NH₃⁹⁺ as a rhombus: a lower bound from the local energy, built term by term

An electron moves around these fixed nuclei, with positions (x, y, z) in bohr:
  1: charge 7 at (0.002, 0, 0)
  2: charge 1 at (−0.312, 0, 0)
  3: charge 1 at (−0.155, 0.09, 0)
  4: charge 1 at (−0.155, −0.09, 0)
E is the ground-state energy. In atomic units, without the constant repulsion between the nuclei, H = −∇²/2 + V, where V is the sum over the nuclei of −(charge)/(distance from the nucleus). Write Δ for ∇².
A variational calculation with many Gaussians gives E ≈ −37.409 (computed). The task is to prove a lower bound without a basis set.

Terms that are alike share a coefficient, and are written as sums:
  Σ is over all the nuclei
  Σ_A is over nucleus 1
  Σ_B is over nucleus 2
  Σ_C is over nuclei 3 and 4
  Σ_K is over the pairs (1, 3) and (1, 4), 0.18 apart
  Σ_L is over the pairs (2, 3) and (2, 4), 0.18 apart
  Σ_M is over the pair (3, 4), 0.18 apart
  Σ_U is over the triple (2, 3, 4)
Inside a sum, a, b and d are the electron's distances from the first, second and third nucleus. So |∇a| = 1 and Δa = 2/a, and c = ∇a·∇b is the cosine of the angle between the directions to the two nuclei. Also r² = x² + y² + z².

The local energy of φ = exp(−S) is
  W = Hφ/φ = V + ΔS/2 − |∇S|²/2.
For any state ψ, integration by parts gives ⟨ψ|H − W|ψ⟩ = ∫|∇ψ − ψ∇φ/φ|²/2 ≥ 0, so E ≥ inf W (Barta's inequality). Here S must be finite inside the region. It may have cusps, but no kink across a surface, which would add a delta function to W. W is concave in the coefficients of S, so optimizing them is a convex problem with one constraint for each configuration, and only a few constraints are active. Adding a multiple of f to S changes W at the rate Δf/2 − ∇S·∇f. It can raise the best bound by at most its coefficient times the sum of these rates, weighted by the active constraints' Lagrange multipliers. Limits are for ε → 0⁺. Where W diverges, the constraint is that its leading coefficient is not negative, and the rates are those of that coefficient. The rates use the printed coefficients. Multipliers and optimized values are only computed. The multipliers add up to 1, apart from those where W diverges, and negligible ones are left out. “Proved” means that W ≥ the bound was verified for all configurations by interval arithmetic on boxes, with 1/r as a coordinate far away, and with each pole bounded through its coefficient. Proved bounds are rounded down, and the gaps and their percentages come from the bounds and E as printed.

Start with S = α Σ_A(a) + β Σ_B(a) + γ Σ_C(a), a product of orbitals on all the nuclei. W's poles at the nuclei must not be negative, so α ≥ 7, β ≥ 1 and γ ≥ 1. But far away all the ∇a are parallel, so |∇S|² tends to at least 100, and the best bound is only −50. S needs each cusp only near its own nucleus.

Each new term comes from a scan of simple ones, with additive constants sized from the variational calculation. Every candidate in turn is added, with all the coefficients roughly optimized, and one is picked by how close its bound comes to the computed E, with a penalty for a long formula. The other candidates shown are sampled afterwards, favouring those that gain, but leaving out any that beat it or nearly tie. Pairs of the candidates shown are tried too, though some may be skipped. A pair is kept only if it looks clearly better than those tried that include the term picked and have no tiny coefficient. The search also tries dropping a term that it added earlier, or changing any additive constant in it. These tries are reported only when they are adopted.

Round 1. About 290 candidates are tried for a term δf, including these:
  f = ln(10 Σ_A(exp(−4a)) + Σ_B(exp(−4a)) + Σ_C(exp(−4a))).
  f = Σ_K(ln(0.1 + (a − b)²)), Δf = Σ_K(4(a − b)/(a(0.1 + (a − b)²)) − 4(a − b)/(b(0.1 + (a − b)²)) + 4(1 − c)/(0.1 + (a − b)²) + 8(a − b)²(c − 1)/(0.1 + (a − b)²)²).
  f = ln(Σ_A(exp(−8a)) + 0.5 Σ_B(exp(−8a)) + Σ_C(exp(−8a))).
  f = Σ_A(√(0.03 + a²)), Δf = Σ_A(3/√(0.03 + a²) − a²/((0.03 + a²)√(0.03 + a²))).
With all the coefficients optimized again:
  f | best δ | bound
  ln(10 Σ_A(exp(−4a)) + Σ_B(exp(−4a)) + Σ_C(exp(−4a))) | −1.5 | −38.2
  Σ_K(ln(0.1 + (a − b)²)) | −0.18 | −39.6
  ln(Σ_A(exp(−8a)) + 0.5 Σ_B(exp(−8a)) + Σ_C(exp(−8a))) | −0.22 | −38.7
  Σ_A(√(0.03 + a²)) | −0.11 | −49.1
Keep ln(10 Σ_A(exp(−4a)) + Σ_B(exp(−4a)) + Σ_C(exp(−4a))), so that S = α Σ_A(a) + β Σ_B(a) + γ Σ_C(a) + δ ln(10 Σ_A(exp(−4a)) + Σ_B(exp(−4a)) + Σ_C(exp(−4a))).
With δ = −1.5, γ = 0.16, β = 0.06 and α = 1.8, E ≥ −38.21 is proved, which leaves a gap of 0.80 to the computed E.
At the optimum, the active constraints are:
  (1) (−0.067, 0, 0.145), 0.16 from nucleus 1: multiplier 0.62
  (2) (0.086, 0, 0), 0.084 from nucleus 1: multiplier 0.26
  (3) (−0.17, 0.15, 0), 0.062 from nucleus 3: multiplier 0.12

Round 2. About 250 candidates are tried for a term ηf, including these:
  f = Σ_M(ab/(0.5 + a + b)), Δf = Σ_M(2a/(b(0.5 + a + b)) + 2b/(a(0.5 + a + b)) + 2c/(0.5 + a + b) − 2a(2 + c)/(0.5 + a + b)² − 2b(2 + c)/(0.5 + a + b)² + 4ab(1 + c)/(0.5 + a + b)³).
  f = Σ_K(ab/(0.5 + a + b)), Δf = Σ_K(2a/(b(0.5 + a + b)) + 2b/(a(0.5 + a + b)) + 2c/(0.5 + a + b) − 2a(2 + c)/(0.5 + a + b)² − 2b(2 + c)/(0.5 + a + b)² + 4ab(1 + c)/(0.5 + a + b)³).
  f = Σ_A(1/(0.03 + a²)), Δf = Σ_A(8a²/(0.03 + a²)³ − 6/(0.03 + a²)²).
  f = Σ_K(a/(0.5 + b)), Δf = Σ_K(2/(a(0.5 + b)) − 2a/(b(0.5 + b)²) − 2c/(0.5 + b)² + 2a/(0.5 + b)³).
Two more from the sample are left out, because their weighted sums of rates are unreliable.
With all the coefficients optimized again:
  f | rates at (1), (2), (3) | weighted sum | best η | bound
  Σ_M(ab/(0.5 + a + b)) | 0.30, −1.3, 2.9 | 0.20 | 0.31 | −38.13
  Σ_K(ab/(0.5 + a + b)) | −0.15, 2.2, 1.8 | 0.70 | 0.78 | −37.71
  Σ_A(1/(0.03 + a²)) | 380, −640, 420 | 120 | 0.0010 | −38.08
  Σ_K(a/(0.5 + b)) | −4.5, 8.2, −17 | −2.7 | −0.19 | −37.68
Keep Σ_K(a/(0.5 + b)), so that S = α Σ_A(a) + β Σ_B(a) + γ Σ_C(a) + δ ln(10 Σ_A(exp(−4a)) + Σ_B(exp(−4a)) + Σ_C(exp(−4a))) + η Σ_K(a/(0.5 + b)).
With η = −0.19, δ = −1.28, γ = 0.13, β = 0.126 and α = 3.066, E ≥ −37.69 is proved, which leaves a gap of 0.28.
At the optimum, the active constraints are:
  (1) (−0.028, 0, 0.105), 0.11 from nucleus 1: multiplier 0.54
  (2) (−0.58, 0, 0), 0.27 from nucleus 2: multiplier 0.19
  (3) (−0.16, 0.17, 0), 0.080 from nucleus 3: multiplier 0.17
  (4) (0.066, 0, 0.001), 0.064 from nucleus 1: multiplier 0.1

Round 3. About 240 candidates are tried for a term ζf, including these:
  f = z²/(0.03 + r²)², Δf = 2/(0.03 + r²)² − 28z²/(0.03 + r²)³ + 24r²z²/(0.03 + r²)⁴.
  f = 1/(0.1 + r²), Δf = 8r²/(0.1 + r²)³ − 6/(0.1 + r²)².
  f = Σ_K(ln(a² + b²)), Δf = Σ_K(12/(a² + b²) − 4a²/(a² + b²)² − 4b²/(a² + b²)² − 8abc/(a² + b²)²).
  f = (x³ − 3xy²)/(0.03 + r²)², Δf = −36x³/(0.03 + r²)³ + 108xy²/(0.03 + r²)³ + 24r²x³/(0.03 + r²)⁴ − 72r²xy²/(0.03 + r²)⁴.
  f = (x³ − 3xy²)/(0.1 + r²)², Δf = −36x³/(0.1 + r²)³ + 108xy²/(0.1 + r²)³ + 24r²x³/(0.1 + r²)⁴ − 72r²xy²/(0.1 + r²)⁴.
  f = Σ_K(ln(a + b)), Δf = Σ_K(2/(a(a + b)) + 2/(b(a + b)) − 2(1 + c)/(a + b)²).
  f = Σ_M((a − b)²/(a + b)²), Δf = Σ_M(4(a − b)/(a(a + b)²) − 4(a − b)/(b(a + b)²) + 4(1 − c)/(a + b)² − 4(a − b)²/(a(a + b)³) − 4(a − b)²/(b(a + b)³) + 12(1 + c)(a − b)²/(a + b)⁴).
With all the coefficients optimized again:
  f | rates at (1), (2), (3), (4) | weighted sum | best ζ | bound
  z²/(0.03 + r²)² | −1400, 7.4, 140, 850 | −650 | −0.000016 | −37.676
  1/(0.1 + r²) | −81, 52, 78, −160 | −37 | −0.0029 | −37.620
  Σ_K(ln(a² + b²)) | 23, −56, −58, −50 | −13 | −0.0017 | −37.670
  (x³ − 3xy²)/(0.03 + r²)² | 4.7, 14, −210, −190 | −50 | no gain (meaning under about 1% of what is left to gain)
  (x³ − 3xy²)/(0.1 + r²)² | 0.38, 19, −63, −14 | −8.3 | no gain
  Σ_K(ln(a + b)) | −4.4, −29, −28, −14 | −14 | −0.011 | −37.588
  Σ_M((a − b)²/(a + b)²) | 6.5, 0.23, −2.7, 2.5 | 3.3 | 0.0012 | −37.678
Keep Σ_K(ln(a + b)), so that S = α Σ_A(a) + β Σ_B(a) + γ Σ_C(a) + δ ln(10 Σ_A(exp(−4a)) + Σ_B(exp(−4a)) + Σ_C(exp(−4a))) + η Σ_K(a/(0.5 + b)) + ζ Σ_K(ln(a + b)).
With ζ = −0.01, η = −0.126, δ = −1.38, γ = 0.17, β = 0.1 and α = 2.593, E ≥ −37.591 is proved, which leaves a gap of 0.18.
At the optimum, the active constraints are:
  (1) (−0.18, 0.24, 0), 0.15 from nucleus 3: multiplier 0.51
  (2) (0.073, 0, 0), 0.071 from nucleus 1: multiplier 0.19
  (3) (−0.065, 0.052, 0), 0.085 from nucleus 1: multiplier 0.19
  (4) (−0.026, 0, 0.134), 0.14 from nucleus 1: multiplier 0.11

Round 4. About 240 candidates are tried for a term κf, including these:
  f = ln(Σ(1/(0.1 + a)⁴)), for which, with m for the sum, ∇m = Σ((−4/(0.1 + a)⁵)∇a), Δm = Σ(20/(0.1 + a)⁶ − 8/(a(0.1 + a)⁵)) and Δf = Δm/m − |∇m|²/m².
  f = Σ_L(ln(a² + b²)), Δf = Σ_L(12/(a² + b²) − 4a²/(a² + b²)² − 4b²/(a² + b²)² − 8abc/(a² + b²)²).
  f = Σ_B(√(0.1 + a²)), Δf = Σ_B(3/√(0.1 + a²) − a²/((0.1 + a²)√(0.1 + a²))).
  f = Σ_M(ln(0.03 + ab)), Δf = Σ_M(2a/(b(0.03 + ab)) + 2b/(a(0.03 + ab)) + 2c/(0.03 + ab) − a²/(0.03 + ab)² − b²/(0.03 + ab)² − 2abc/(0.03 + ab)²).
  f = Σ_C(a²/(0.5 + a)), Δf = Σ_C(6/(0.5 + a) − 6a/(0.5 + a)² + 2a²/(0.5 + a)³).
  f = Σ_K(1/(a² + b²)), Δf = Σ_K(−12/(a² + b²)² + 8a²/(a² + b²)³ + 8b²/(a² + b²)³ + 16abc/(a² + b²)³).
With all the coefficients optimized again:
  f | rates at (1), (2), (3), (4) | weighted sum | best κ | bound
  ln(Σ(1/(0.1 + a)⁴)) | 53, −47, 53, 61 | 35 | 0.00062 | −37.572
  Σ_L(ln(a² + b²)) | −46, −73, 120, −16 | −16 | −0.0032 | −37.551
  Σ_B(√(0.1 + a²)) | 0.26, −3.8, 5.2, 0.84 | 0.49 | 0.21 | −37.513
  Σ_M(ln(0.03 + ab)) | −17, −23, 60, −3.0 | −2.0 | −0.012 | −37.572
  Σ_C(a²/(0.5 + a)) | −1.7, −2.6, 8.7, 1.7 | 0.48 | 0.16 | −37.532
  Σ_K(1/(a² + b²)) | 870, 2300, −21000, 2000 | −2900 | −0.000010 | −37.567
Keep Σ_B(√(0.1 + a²)), so that S = α Σ_A(a) + β Σ_B(a) + γ Σ_C(a) + δ ln(10 Σ_A(exp(−4a)) + Σ_B(exp(−4a)) + Σ_C(exp(−4a))) + η Σ_K(a/(0.5 + b)) + ζ Σ_K(ln(a + b)) + κ Σ_B(√(0.1 + a²)).
With κ = 0.21, ζ = −0.011, η = −0.115, δ = −1.38, γ = 0.2, β = −0.1 and α = 2.563, E ≥ −37.517 is proved, which leaves a gap of 0.11.
At the optimum, the active constraints are:
  (1) (0.1, 0, 0), 0.098 from nucleus 1: multiplier 0.36
  (2) (−0.19, 0.23, 0), 0.14 from nucleus 3: multiplier 0.25
  (3) (−0.084, 0, 0), 0.086 from nucleus 1: multiplier 0.18
  (4) (−0.16, 0, 0.11), 0.14 from nuclei 3 and 4: multiplier 0.13
  (5) (−0.23, 0.48, 0), 0.40 from nucleus 3: multiplier 0.08

Round 5. About 220 candidates are tried for a term νf, including these:
  f = Σ_A(1/(0.1 + a²)), Δf = Σ_A(8a²/(0.1 + a²)³ − 6/(0.1 + a²)²).
  f = x/(0.1 + r²)², Δf = 24r²x/(0.1 + r²)⁴ − 20x/(0.1 + r²)³.
  f = Σ_A(√(0.01 + a²)), Δf = Σ_A(3/√(0.01 + a²) − a²/((0.01 + a²)√(0.01 + a²))).
  f = Σ_A(√(0.03 + a²)).
  f = x²/(0.01 + r²)², Δf = 2/(0.01 + r²)² − 28x²/(0.01 + r²)³ + 24r²x²/(0.01 + r²)⁴.
With all the coefficients optimized again:
  f | rates at (1), (2), (3), (4), (5) | weighted sum | best ν | bound
  Σ_A(1/(0.1 + a²)) | −88, 98, −150, 39, 59 | −24 | −0.0013 | −37.489
  x/(0.1 + r²)² | −1100, −25, 990, 350, −47 | −180 | −0.00020 | −37.483
  Σ_A(√(0.01 + a²)) | 3.3, −4.0, 6.1, −1.0, −6.2 | 0.66 | 0.032 | −37.501
  Σ_A(√(0.03 + a²)) | 2.9, −3.4, 4.8, −0.39, −6.0 | 0.53 | 0.052 | −37.498
  x²/(0.01 + r²)² | −7500, 170, −10000, −70, 28 | −4500 | −0.000018 | −37.472
Keep x²/(0.01 + r²)², so that S = α Σ_A(a) + β Σ_B(a) + γ Σ_C(a) + δ ln(10 Σ_A(exp(−4a)) + Σ_B(exp(−4a)) + Σ_C(exp(−4a))) + η Σ_K(a/(0.5 + b)) + ζ Σ_K(ln(a + b)) + κ Σ_B(√(0.1 + a²)) + νx²/(0.01 + r²)².
With ν = −0.00002, κ = 0.227, ζ = −0.0126, η = −0.104, δ = −1.387, γ = 0.199, β = −0.101 and α = 2.5162, E ≥ −37.474 is proved, which leaves a gap of 0.065.

So far, S = 2.5162 Σ_A(a) − 0.101 Σ_B(a) + 0.199 Σ_C(a) − 1.387 ln(10 Σ_A(exp(−4a)) + Σ_B(exp(−4a)) + Σ_C(exp(−4a))) − 0.104 Σ_K(a/(0.5 + b)) − 0.0126 Σ_K(ln(a + b)) + 0.227 Σ_B(√(0.1 + a²)) − 0.00002x²/(0.01 + r²)²
gives E ≥ −37.474. The gap is 0.17% of the binding energy, −E.

The search went further. Those steps are left out, as each gained little or was not proved, but they did lead to a better bound. The best one proved is E ≥ −37.466, which leaves a gap of 0.057, and comes from
  S = 2.469 Σ_A(a) − 0.127 Σ_B(a) + 0.21 Σ_C(a) − 1.4 ln(10 Σ_A(exp(−4a)) + Σ_B(exp(−4a)) + Σ_C(exp(−4a))) − 0.106 Σ_K(a/(0.5 + b)) − 0.012 Σ_K(ln(a + b)) + 0.24 Σ_B(√(0.1 + a²)) − 0.000014x²/(0.01 + r²)² − 0.13 Σ_U(abd/(a + b + d)²).